Completing the square for a linear rotor in an axial field

(a) A linear rotor has H = L² + V with V = −10 cos θ − cos²θ, in units of its rotational constant. E₀ is its lowest energy. Bound E₀ from below by factorizing H, and from above by a trial state.
(b) As in (a), with V = −10 cos θ − 6 cos²θ.
(c) As in (a), with V = −10 cos θ − 10 cos²θ.

Bounds are rounded outwards (lower ones down, upper ones up). Gaps, and the percentages by which bounds miss, come from the rounded numbers as printed.

(a) The ground state has no node, so work among functions of θ alone. Here ∇²ψ = ψ″ + ψ′ cot θ, with weight sin θ. With c = cos θ ∈ [−1, 1], V = −c² − 10c.

For real W(θ), integrating ‖ψ′ + Wψ‖² by parts gives H = A†A + U, with A = d/dθ + W and U = V + div W − W², where div W = W′ + W cot θ. As A†A ≥ 0, E₀ ≥ inf U, and a number lies under U if the difference can be written with no negative term.

With W = a sin θ, U = (a² − 1)c² + (2a − 10)c − a², and inf U is largest near a = 2.14. For W = (11/5) sin θ,
  div W = 22c/5 and W² = 121/25 − 121c²/25
  U = 96c²/25 − 28c/5 − 121/25
  U + 4129/600 = 96c²/25 − 28c/5 + 49/24 = (96/25)(c − 35/48)² ≥ 0
so E₀ ≥ −4129/600 > −6.89.

Upper bound. The mean energy of any trial state is at least E₀. Take ψ = 1 + 2c, so that ψ′ = −2 sin θ. Averaging over the normalized measure, ⟨cⁿ⁺²⟩/⟨cⁿ⟩ = (n + 1)/(n + 3) and odd moments vanish, so ⟨c²⟩ = 1/3 and ⟨c⁴⟩ = 1/5. Then
  norm = ⟨4c² + 4c + 1⟩ = 4/3 + 1 = 7/3
  kinetic = ⟨−4c² + 4⟩ = −4/3 + 4 = 8/3
  potential = ⟨−4c⁴ − 44c³ − 41c² − 10c⟩ = −4/5 − 41/3 = −217/15
and E₀ ≤ (8/3 − 217/15)/(7/3) = −177/35 < −5.05.

A more flexible state does better. Take ψ = 1 + 5c + 5c², so that ψ′ = (−10c − 5) sin θ. With ⟨c⁶⟩ = 1/7 as well,
  norm = ⟨25c⁴ + 50c³ + 35c² + 10c + 1⟩ = 5 + 35/3 + 1 = 53/3
  kinetic = ⟨−100c⁴ − 100c³ + 75c² + 100c + 25⟩ = −20 + 25 + 25 = 30
  potential = ⟨−25c⁶ − 300c⁵ − 535c⁴ − 360c³ − 101c² − 10c⟩ = −25/7 − 107 − 101/3 = −3029/21
and E₀ ≤ (30 − 3029/21)/(53/3) = −2399/371 < −6.46.

So −6.89 ≤ E₀ ≤ −6.46, a gap of 10% of the zero-point energy (4.30). Numerically (uncertified) E₀ ≈ −6.699. On the same scale the lower bound misses it by 4.4%, and the upper bounds −5.05 and −6.46 by 38% and 5.6%. In the numerical state, ⟨A†A⟩ makes up 7% of E₀ + 4129/600 and ⟨U + 4129/600⟩ the other 93%.

(b) With c = cos θ ∈ [−1, 1], V = −6c² − 10c.

With W = a sin θ, U = (a² − 6)c² + (2a − 10)c − a², and inf U is largest near a = 2.91. For W = (29/10) sin θ,
  div W = 29c/5 and W² = 841/100 − 841c²/100
  U = 241c²/100 − 21c/5 − 841/100
  U + 256/25 = 241c²/100 − 21c/5 + 183/100 = (147/61)(c − 61/70)² + c²/6100 ≥ 0
so E₀ ≥ −256/25 = −10.24.

Upper bound. Take ψ = 1 + 2c, so that ψ′ = −2 sin θ. Averaging over the normalized measure, ⟨cⁿ⁺²⟩/⟨cⁿ⟩ = (n + 1)/(n + 3) and odd moments vanish, so ⟨c²⟩ = 1/3 and ⟨c⁴⟩ = 1/5. Then
  norm = ⟨4c² + 4c + 1⟩ = 4/3 + 1 = 7/3
  kinetic = ⟨−4c² + 4⟩ = −4/3 + 4 = 8/3
  potential = ⟨−24c⁴ − 64c³ − 46c² − 10c⟩ = −24/5 − 46/3 = −302/15
and E₀ ≤ (8/3 − 302/15)/(7/3) = −262/35 < −7.48.

A more flexible state does better. Take ψ = 1 + 6c + 6c², so that ψ′ = (−12c − 6) sin θ. With ⟨c⁶⟩ = 1/7 as well,
  norm = ⟨36c⁴ + 72c³ + 48c² + 12c + 1⟩ = 36/5 + 16 + 1 = 121/5
  kinetic = ⟨−144c⁴ − 144c³ + 108c² + 144c + 36⟩ = −144/5 + 36 + 36 = 216/5
  potential = ⟨−216c⁶ − 792c⁵ − 1008c⁴ − 552c³ − 126c² − 10c⟩ = −216/7 − 1008/5 − 42 = −9606/35
and E₀ ≤ (216/5 − 9606/35)/(121/5) = −8094/847 < −9.55.

So −10.24 ≤ E₀ ≤ −9.55, a gap of 12% of the zero-point energy (5.83). Numerically (uncertified) E₀ ≈ −10.168. On the same scale the lower bound misses it by 1.2%, and the upper bounds −7.48 and −9.55 by 46% and 11%. In the numerical state, ⟨A†A⟩ makes up 5% of E₀ + 256/25 and ⟨U + 256/25⟩ the other 95%.

(c) With c = cos θ ∈ [−1, 1], V = −10c² − 10c.

With W = a sin θ, U = (a² − 10)c² + (2a − 10)c − a², and inf U is largest near a = 3.44. For W = (55/16) sin θ,
  div W = 55c/8 and W² = 3025/256 − 3025c²/256
  U = 465c²/256 − 25c/8 − 3025/256
  U + 2633/200 = 465c²/256 − 25c/8 + 8631/6400 = (465/256)(c − 80/93)² + 2683/595200 ≥ 0
so E₀ ≥ −2633/200 = −13.165.

Upper bound. Take ψ = 1 + 2c, so that ψ′ = −2 sin θ. Averaging over the normalized measure, ⟨cⁿ⁺²⟩/⟨cⁿ⟩ = (n + 1)/(n + 3) and odd moments vanish, so ⟨c²⟩ = 1/3 and ⟨c⁴⟩ = 1/5. Then
  norm = ⟨4c² + 4c + 1⟩ = 4/3 + 1 = 7/3
  kinetic = ⟨−4c² + 4⟩ = −4/3 + 4 = 8/3
  potential = ⟨−40c⁴ − 80c³ − 50c² − 10c⟩ = −8 − 50/3 = −74/3
and E₀ ≤ (8/3 − 74/3)/(7/3) = −66/7 < −9.428.

A more flexible state does better. Take ψ = 1 + 10c + 12c², so that ψ′ = (−24c − 10) sin θ. With ⟨c⁶⟩ = 1/7 as well,
  norm = ⟨144c⁴ + 240c³ + 124c² + 20c + 1⟩ = 144/5 + 124/3 + 1 = 1067/15
  kinetic = ⟨−576c⁴ − 480c³ + 476c² + 480c + 100⟩ = −576/5 + 476/3 + 100 = 2152/15
  potential = ⟨−1440c⁶ − 3840c⁵ − 3640c⁴ − 1440c³ − 210c² − 10c⟩ = −1440/7 − 728 − 70 = −7026/7
and E₀ ≤ (2152/15 − 7026/7)/(1067/15) = −90326/7469 < −12.093.

So −13.165 ≤ E₀ ≤ −12.093, a gap of 16% of the zero-point energy (6.88). Numerically (uncertified) E₀ ≈ −13.1229. On the same scale the lower bound misses it by 0.61%, and the upper bounds −9.428 and −12.093 by 54% and 15%. In the numerical state, ⟨A†A⟩ makes up 2% of E₀ + 2633/200 and ⟨U + 2633/200⟩ the other 98%.